Intermediate Hamiltonians for a spiked oscillator

In the continuum in three dimensions, H = −∇² + V(r) (ħ = 1, mass ½), with V(r) = r² + 0.1/r⁴. Bound the lowest level E with ℓ = 0 and with ℓ = 1, by splitting off a solvable harmonic Hamiltonian H₀ and projecting the rest on N functions. Errors, in brackets, are relative to the kinetic energy.

Bounds are rounded outwards (lower ones down, upper ones up). Errors come from the printed numbers.

Write H = H₀ + W with W > 0. By Cauchy–Schwarz, W ≥ Σ|i⟩(B⁻¹)ᵢⱼ⟨j| for any N functions, where Bᵢⱼ = ⟨i|1/W|j⟩. Bazley takes H₀'s lowest eigenstates, so the levels are bounded below by those of an N×N matrix, but capped at the first level of H₀ that is left out. Ritz's upper bound uses ⟨i|W|j⟩ in place of B⁻¹. Integrals and eigenvalues are enclosed in interval arithmetic, and errors are measured from the middle of a validated node count's interval. The tables give that matrix's lowest eigenvalue, the cap, and the resulting bounds.

For ℓ = 0, 3.575 < E < 3.576, with a kinetic energy near 1.42, and the next level is between 7.766 and 7.767, with a kinetic energy near 3.42. The base potential r² leaves W = 0.1/r⁴. H₀'s levels begin 3, 7 and 11, and its first two reduced radial functions are r e^(−r²/2) and (1 − 2r²/3)r e^(−r²/2). In the first, ⟨1/W⟩ = 75/2 = 37.5, whose inverse 0.0266667 replaces a ⟨W⟩ that diverges. For N = 2, with normalized functions, B ≈ [[37.5000, −61.2372], [−61.2372, 187.500]] and B⁻¹ ≈ [[0.0571428, 0.0186627], [0.0186627, 0.0114286]].
N | matrix's lowest | cap | lower | Ritz | lower, next level
1 | 3.027 | 7 | 3.02 (39%) | infinite | 7.00 (22%)
2 | 3.057 | 11 | 3.05 (37%) | not tried | 7.01 (22%)
3 | 3.087 | 15 | 3.08 (35%) | not tried | 7.03 (22%)
4 | 3.116 | 19 | 3.11 (33%) | not tried | 7.05 (21%)
6 | 3.168 | 27 | 3.16 (29%) | not tried | 7.11 (19%)

Lowering the base to r² − 6 makes W more nearly constant, but lowers the caps. In its lowest state, ⟨1/W⟩ ≈ 0.1560161, whose inverse 6.40959 replaces a ⟨W⟩ that diverges. For N = 2, with normalized functions, B ≈ [[0.1560161, −0.01037141], [−0.01037141, 0.1555043]] and B⁻¹ ≈ [[6.43814, 0.429394], [0.429394, 6.45933]].
N | matrix's lowest | cap | lower | Ritz | lower, next level
1 | 3.410 | 1 | 1.00 (181%) | infinite | 1.00 (198%)
2 | 3.393 | 5 | 3.39 (13%) | not tried | 5.00 (81%)
3 | 3.397 | 9 | 3.39 (13%) | not tried | 7.47 (8.7%)
4 | 3.406 | 13 | 3.40 (12%) | not tried | 7.48 (8.4%)
6 | 3.425 | 21 | 3.42 (11%) | not tried | 7.51 (7.5%)
The cap sets the lower bound on E at N = 1.
The lowered base gives the better lower bound on E at N = 2, 3, 4 and 6.

For ℓ = 1, 5.0952 < E < 5.0953, with a kinetic energy near 2.43, and the next level is between 9.1515 and 9.1516, with a kinetic energy near 4.39. With the base r², H₀'s levels begin 5, 9 and 13, and its first two reduced radial functions are r²e^(−r²/2) and (1 − 2r²/5)r²e^(−r²/2). In the first, ⟨1/W⟩ = 87.5, whose inverse 0.0114286 replaces ⟨W⟩ = 2/15 ≈ 0.133333. For N = 2, with normalized functions, B ≈ [[87.50000, −110.6797], [−110.6797, 297.5000]] and B⁻¹ ≈ [[0.0215873, 0.00803118], [0.00803118, 0.00634920]].
N | matrix's lowest | cap | lower | Ritz | lower, next level
1 | 5.0114 | 9 | 5.011 (3.5%) | 5.134 (1.6%) | 9.00 (3.5%)
2 | 5.0216 | 13 | 5.021 (3.1%) | 5.127 (1.3%) | 9.00 (3.5%)
3 | 5.0298 | 17 | 5.029 (2.7%) | 5.123 (1.1%) | 9.01 (3.2%)
4 | 5.0365 | 21 | 5.036 (2.4%) | 5.120 (1.0%) | 9.02 (3.0%)
6 | 5.0467 | 29 | 5.046 (2.0%) | 5.116 (0.85%) | 9.04 (2.5%)

Lowering the base to r² − 6 makes W more nearly constant, but lowers the caps. In its lowest state, ⟨1/W⟩ ≈ 0.16448437, whose inverse 6.07961 replaces ⟨W⟩ = 92/15 ≈ 6.13333. For N = 2, with normalized functions, B ≈ [[0.1644844, −0.002354152], [−0.002354152, 0.1635814]] and B⁻¹ ≈ [[6.08086, 0.0875115], [0.0875115, 6.11442]].
N | matrix's lowest | cap | lower | Ritz | lower, next level
1 | 5.0796 | 3 | 3.00 (86%) | 5.134 (1.6%) | 3.00 (140%)
2 | 5.07896 | 7 | 5.078 (0.71%) | 5.127 (1.3%) | 7.00 (49%)
3 | 5.0792 | 11 | 5.079 (0.67%) | 5.123 (1.1%) | 9.114 (0.86%)
4 | 5.0798 | 15 | 5.079 (0.67%) | 5.120 (1.0%) | 9.115 (0.83%)
6 | 5.0811 | 23 | 5.081 (0.59%) | 5.116 (0.85%) | 9.117 (0.79%)
The cap sets the lower bound on E at N = 1.
The lowered base gives the better lower bound on E at N = 2, 3, 4 and 6.